Classical Heisenberg spins on the fluorite lattice, with J₁, J₂ and J₃

The infinite fluorite lattice has sites (0,0,0) of type A and (1,1,−1), (1,1,1) of type B, repeated with periods (2,2,0), (2,0,2) and (0,2,2), with metric R² = x² + y² + z². Each site has a classical unit vector S in three dimensions, and H = Σ J Sᵢ·Sⱼ, counting each pair once, with couplings labelled by symmetry class.

class | R² | example | pairs per site
1 | 3 | (0,0,0) to (1,1,1), A–B | 8/3
2 | 4 | (−1,1,1) to (1,1,1), B–B | 2
3 | 8 | (−1,−1,1) to (1,1,1), B–B | 4

Bound the ground-state energy per site, E₀, for (J₁, J₂, J₃) = (−10, −9, 3), (3, 3, 1), (6, 1, 2) and (3, −2, 2).

Decimal bounds are rounded outwards (lower ones down, upper ones up). Gaps come from the printed bounds.

The Luttinger–Tisza method relaxes |S| = 1 on every site to ⟨|S|²⟩ = 1 on average. The energy is then a quadratic form in Fourier modes, so E₀ ≥ min λ(k), where λ is the lowest eigenvalue of Λ = ½ Σ J e^(ik·r), summed over the separations r from one sublattice to another. Here k·r = ux + vy + wz, and the sublattices are those of (0,0,0), (1,1,1) and (1,1,−1). The nonzero upper entries are
Λ₁₂ = 2J₁(cos u cos v cos w − i sin u sin v sin w)
Λ₁₃ = 2J₁(cos u cos v cos w + i sin u sin v sin w)
Λ₂₂ = Λ₃₃ = 2J₃(cos 2u cos 2v + cos 2u cos 2w + cos 2v cos 2w)
Λ₂₃ = J₂(cos 2u + cos 2v + cos 2w)

Symmetric points of the zone, with some exact eigenvalues, are:
k₁ = (0°, 0°, 0°): 6J₃ − 3J₂, and two more
k₂ = (90°, 0°, 0°): −J₂ − 2J₃, J₂ − 2J₃, 0
k₃ = (90°, 45°, 0°): −2J₃ (×2), 0
k₄ = (45°, 45°, 45°): 0, and two more

For (−10, −9, 3), in terms of each class's mean C = ⟨Sᵢ·Sⱼ⟩, the energy per site is E = −(80/3)C₁ − 18C₂ + 12C₃ ≥ −170/3. A squared sum of the spins a, b, c, … of a cluster is never negative, and averaging it over the cluster's symmetry images constrains these means. Brackets give the classes of its pairs. Elaborate squares can do better than simple ones, but are listed only where they match the best bound from λ.
On the triangle a (0,0,0), b (−1,1,1), c (1,1,1) [ab, ac in class 1; bc in 2], ⟨|2a − b − c|²⟩ = 6 − 8C₁ + 2C₂, so L₁ = 3 − 4C₁ + C₂ ≥ 0.
On the square a (−1,−1,1), b (1,−1,1), c (−1,1,1), d (1,1,1) [ab, ac, bd, cd in 2; ad, bc in 3], ⟨|a − b − c + d|²⟩ = 4 − 8C₂ + 4C₃, so L₂ = 1 − 2C₂ + C₃ ≥ 0. So E + 98/3 = 6L₁ + 12L₂ + (8/3)(1 − C₁) ≥ 0.
In floating point, λ = −33.1400, −15, −6, −14.1421 at the symmetric points. The least found is −33.1400, at k₁. That is weaker than the bound so far. The eigenvector at (0°, 0°, 0°) would need |S|² = (1.26, 0.87, 0.87) on the sublattices.
Lyons and Kaplan fix ⟨|S|²⟩ on each type of site, so a shift of Λ’s diagonal that sums to zero costs unit spins nothing. Adding 22/3 on A and −11/3 on B lifts the least λ to −98/3, at k₁.
Collinear spins at azimuth k·r + φ on the site at r (one φ for each sublattice), with k = (0°, 0°, 0°), φ = (0°, 0°, 0°), all at polar angle 90° (as whenever none is given), have C = (1, 1, 1) and E = −98/3. So E₀ = −98/3. Relative to the size of the upper bound, the gaps were 73% (bonds) and 0 (squares).

For (3, 3, 1), E = 8C₁ + 6C₂ + 4C₃ ≥ −18.
On a (0,0,0), b (−1,−1,1), c (1,−1,1), d (−1,1,1), e (1,1,1) [ab, ac, ad, ae in 1; bc, bd, ce, de in 2; be, cd in 3], ⟨|2a + b + c + d + e|²⟩ = 8 + 16C₁ + 8C₂ + 4C₃, so L₃ = 2 + 4C₁ + 2C₂ + C₃ ≥ 0.
On the sites of L₃, L₄ = ⟨|a + b + c + d + e|²⟩ = 5 + 8C₁ + 8C₂ + 4C₃ ≥ 0.
On the centred tetrahedron a (−1,−1,−1), b (1,1,−1), c (0,0,0), d (1,−1,1), e (−1,1,1) [ac, bc, cd, ce in 1; ab, ad, ae, bd, be, de in 3], L₅ = ⟨|a + b + c + d + e|²⟩ = 5 + 8C₁ + 12C₃ ≥ 0. So E + 14/3 = (2/3)L₃ + (7/12)L₄ + (1/12)L₅ ≥ 0.
Here λ = −3.8248, −5, −2, −4.2426 at the symmetric points. The least found is −5, at k₂. That is weaker than the bound so far. The eigenvector at (90°, 0°, 0°) would need |S|² = (0, 3/2, 3/2) on the sublattices.
Adding −47/50 on A and 47/100 on B lifts the least λ to −4.5385, at k₁. A grid of N steps along each reciprocal period misses at most B(2π/N)²/8, where B sums bounds on Λ's second derivatives in those phases. With B = 153/8, the grid N = 8192 (refined only where needed, in interval arithmetic) has the least λ = −4.53848, and so proves E₀ ≥ −4.5385, in 2 s. The eigenvector at (0°, 0°, 0°) would need |S|² = (2.54, 0.23, 0.23) on the sublattices.
Coplanar spins with k = (−35°, 35°, −35°), φ = (0°, −116.4°, 116.4°) have C = (−0.41342, −0.20679, 0.11698) and E ≤ −4.0801. Coplanar spins with k = (0°, 0°, −90°), φ = (0°, 180°, 0°) and polar angles (0°, 107.5°, 107.5°) have C = (−0.30071, −0.21277, −0.21277) and E ≤ −4.5333. So −4.5385 ≤ E₀ ≤ −4.5333. The gaps were 297% (bonds), 2.9% (squares) and 0.11% (Lyons–Kaplan).

For (6, 1, 2), E = 16C₁ + 2C₂ + 8C₃ ≥ −26.
On the tetrahedron a (1,1,−1), b (0,0,0), c (1,−1,1), d (−1,1,1) [ab, bc, bd in 1; ac, ad, cd in 3], L₆ = ⟨|a + 2b + c + d|²⟩ = 7 + 12C₁ + 6C₃ ≥ 0.
On the sites of L₅, ⟨|a + b + 2c + d + e|²⟩ = 8 + 16C₁ + 12C₃, so L₇ = 2 + 4C₁ + 3C₃ ≥ 0. So E + 26/3 = L₃ + (2/3)L₆ + L₇ ≥ 0.
Here λ = −11.0540, −5, −4, −8.4853 at the symmetric points. The least found is −11.0540, at k₁. That is weaker than the bound so far. The eigenvector at (0°, 0°, 0°) would need |S|² = (2.106, 0.447, 0.447) on the sublattices.
Adding 144/23 on A and −72/23 on B lifts the least λ to −8.1355, at k₁. With B = 27, the grid N = 8192 has the least λ = −8.13549, and so proves E₀ ≥ −8.1355, in 2 s.
Collinear spins with k = (45°, −45°, −45°), φ = (0°, −135°, 135°) have C = (−1/2, 0, 0) and E = −8. Coplanar spins with k = (0°, 0°, 90°), φ = (0°, 0°, 180°) and polar angles (180°, 53.1°, 53.1°) have C = (−0.60042, 0.14734, 0.14734) and E ≤ −8.1333. So −8.1355 ≤ E₀ ≤ −8.1333. The gaps were 220% (bonds), 6.6% (squares) and 0.027% (Lyons–Kaplan).

For (3, −2, 2), E = 8C₁ − 4C₂ + 8C₃ ≥ −20. Better, E + 6 = 2L₂ + 2L₇ ≥ 0.
Here λ = −6, −6, −4, −4.2426 at the symmetric points. The least found is −6, at k₁ and k₂.
Coplanar spins with k = (60°, 0°, 0°), φ = (0°, 180°, 180°) have C = (−1/2, 1/2, 0) and E = −6. So E₀ = −6. The gaps were 233% (bonds) and 0 (squares).